The order of the low levels of B₂⁸⁺ at R = 0.2 bohr

Two electrons move in the continuum around fixed nuclei: B(1) and B(2) are a distance R apart, where R = 0.2. In atomic units Ĥ = h₁ + h₂ + 1/r₁₂, with h = −∇²/2 − 5/r_B(1) − 5/r_B(2). Energies omit the nuclear repulsion, 25/0.2 = 125. The point group is D∞h, of whose rotations about the z axis only multiples of 45° are used to sort the states. Levels are numbered 1¹Σg⁺, 2¹Σg⁺, … in each sector. How much of their order can be proved?

Bounds are rounded outwards (lower ones down, upper ones up). Gaps come from the printed numbers.

The states of h below −2.6 are counted by the eigenvalues above 1 of its Birman–Schwinger kernel. Expanding that in 1300 Sturmians, with a bound on the rest, shows that eigenvalue number 31 is at most 0.901, so there are only 30: 6×σg + 4×σu + 4×πu + 2×πg + 2×δg + δu + φu. Gaussian orbitals |i⟩ approximate those, and 2×σu + 2×πu + 3×σg + δg + πg more allow for correlation. Bounds on their residuals prove h ≥ Σ eᵢ|i⟩⟨i| − 2.6(1 − P), where P projects on all 43. These are the main ones used below, with their radius about the centre of charge and their e:

orbital | √⟨r²⟩ | e
1σg | 0.234 | −36.296
1σu | 0.483 | −14.121
1πu | 0.581 | −11.853
2σg | 0.763 | −10.574
2σu | 1.2 | −5.983
3σg | 1.1 | −5.630
1πg | 1.1 | −5.589
1δg | 1.1 | −5.489
2πu | 1.4 | −5.365
4σg | 1.6 | −4.961

Without repulsion a configuration has its bare energy, the sum of its e. A state with an electron outside P is only known to lie above −36.296 − 2.6 = −38.896, a ceiling on every bound from these orbitals. Bazley's projection restores part of the repulsion: by Cauchy–Schwarz, 1/r₁₂ is at least the operator that is (Q r₁₂ Q)⁻¹ on a set Q of configurations and 0 elsewhere, so that replacement lowers every level. Here Q holds all 1849 products, and the true Ĥ in the same space gives upper bounds (8.8 s). Each gap is relative to the level's distance below the one-electron ion at −36.295.

level | leading configuration (uncertified) | its bare energy | lower | upper | gap
1¹Σg⁺ | (1σg)² over 99% | −36.296 − 36.296 = −72.592 | −68.507 | −68.248 | 0.81%
1³Σu⁺ | 1σg 1σu over 99% | −36.296 − 14.121 = −50.417 | −48.234 | −48.203 | 0.26%
1¹Σu⁺ | 1σg 1σu 98% | −36.296 − 14.121 = −50.417 | −47.642 | −47.482 | 1.4%
1³Πu | 1σg 1πu 99% | −36.296 − 11.853 = −48.149 | −46.227 | −46.204 | 0.23%
1¹Πu | 1σg 1πu 98% | −36.296 − 11.853 = −48.149 | −45.949 | −45.867 | 0.86%
1³Σg⁺ | 1σg 2σg over 99% | −36.296 − 10.574 = −46.870 | −45.360 | −45.347 | 0.14%
2¹Σg⁺ | 1σg 2σg 98% | −36.296 − 10.574 = −46.870 | −45.116 | −45.054 | 0.71%
2³Σu⁺ | 1σg 2σu 98% | −36.296 − 5.983 = −42.279 | −41.260 | −41.240 | 0.40%
2¹Σu⁺ | 1σg 2σu 95% | −36.296 − 5.983 = −42.279 | −41.150 | −41.090 | 1.3%
2³Σg⁺ | 1σg 3σg 98% | −36.296 − 5.630 = −41.926 | −40.883 | −40.841 | 0.92%
3¹Σg⁺ | 1σg 3σg 98% | −36.296 − 5.630 = −41.926 | −40.876 | −40.831 | 0.99%
1³Πg | 1σg 1πg 98% | −36.296 − 5.589 = −41.885 | −40.852 | −40.813 | 0.86%
1¹Πg | 1σg 1πg 98% | −36.296 − 5.589 = −41.885 | −40.846 | −40.805 | 0.91%
1³Δg | 1σg 1δg 98% | −36.296 − 5.489 = −41.785 | −40.776 | −40.742 | 0.76%
1¹Δg | 1σg 1δg 98% | −36.296 − 5.489 = −41.785 | −40.772 | −40.735 | 0.83%
2³Πu | 1σg 2πu 97% | −36.296 − 5.365 = −41.661 | −40.735 | −40.719 | 0.36%
2¹Πu | 1σg 2πu 95% | −36.296 − 5.365 = −41.661 | −40.669 | −40.630 | 0.90%
3³Σg⁺ | 1σg 4σg 98% | −36.296 − 4.961 = −41.257 | −40.467 | −40.454 | 0.31%
4¹Σg⁺ | 1σg 4σg 96% | −36.296 − 4.961 = −41.257 | −40.401 | −40.369 | 0.79%

The same calculation puts every other level at −39.016 or above, so exactly 6·1 + 4·2 + 5·3 + 4·6 = 53 states lie lower, counting each level's spin and spatial degeneracy. The proved order is 1¹Σg⁺ < 1³Σu⁺ < 1¹Σu⁺ < 1³Πu < 1¹Πu < 1³Σg⁺ < 2¹Σg⁺ < 2³Σu⁺ < 2¹Σu⁺ < {2³Σg⁺, 3¹Σg⁺, 1³Πg, 1¹Πg} < {1³Δg, 1¹Δg, 2³Πu} < 2¹Πu < 3³Σg⁺ < 4¹Σg⁺, with chains of overlapping enclosures in braces. Within braces, 1³Δg lies below 2³Πu.

Separate Temple–Lehmann bounds with correlated Gaussians narrow 1¹Σg⁺ to [−68.25569708, −68.25568897], 1³Σu⁺ to [−48.2050855, −48.2050364] and 1¹Σu⁺ to [−47.4900366, −47.4899744].

Where one configuration makes up at least half of both a triplet and a singlet of the same symmetry, the best of these enclosures test Hund's rule. The means are those of the pure configuration in each spin:

configuration | levels | ⟨r₁₂⟩ | ⟨1/r₁₂⟩ | singlet − triplet | lower level
1σg 1σu | 1³Σu⁺, 1¹Σu⁺ | 0.528, 0.446 | 2.26, 3.12 | [0.7149998, 0.7151111] | triplet
1σg 1πu | 1³Πu, 1¹Πu | 0.598, 0.549 | 2.00, 2.41 | [0.255, 0.360] | triplet
1σg 2σg | 1³Σg⁺, 2¹Σg⁺ | 0.749, 0.736 | 1.56, 1.90 | [0.231, 0.306] | triplet
1σg 2σu | 2³Σu⁺, 2¹Σu⁺ | 1.18, 1.18 | 1.07, 1.24 | [0.090, 0.170] | triplet
1σg 3σg | 2³Σg⁺, 3¹Σg⁺ | 1.05, 1.05 | 1.13, 1.14 | [−0.035, 0.052] | undecided
1σg 1πg | 1³Πg, 1¹Πg | 1.06, 1.06 | 1.11, 1.13 | [−0.033, 0.047] | undecided
1σg 1δg | 1³Δg, 1¹Δg | 1.09, 1.09 | 1.08, 1.09 | [−0.030, 0.041] | undecided
1σg 2πu | 2³Πu, 2¹Πu | 1.32, 1.31 | 0.971, 1.07 | [0.050, 0.105] | triplet
1σg 4σg | 3³Σg⁺, 4¹Σg⁺ | 1.53, 1.53 | 0.824, 0.917 | [0.053, 0.098] | triplet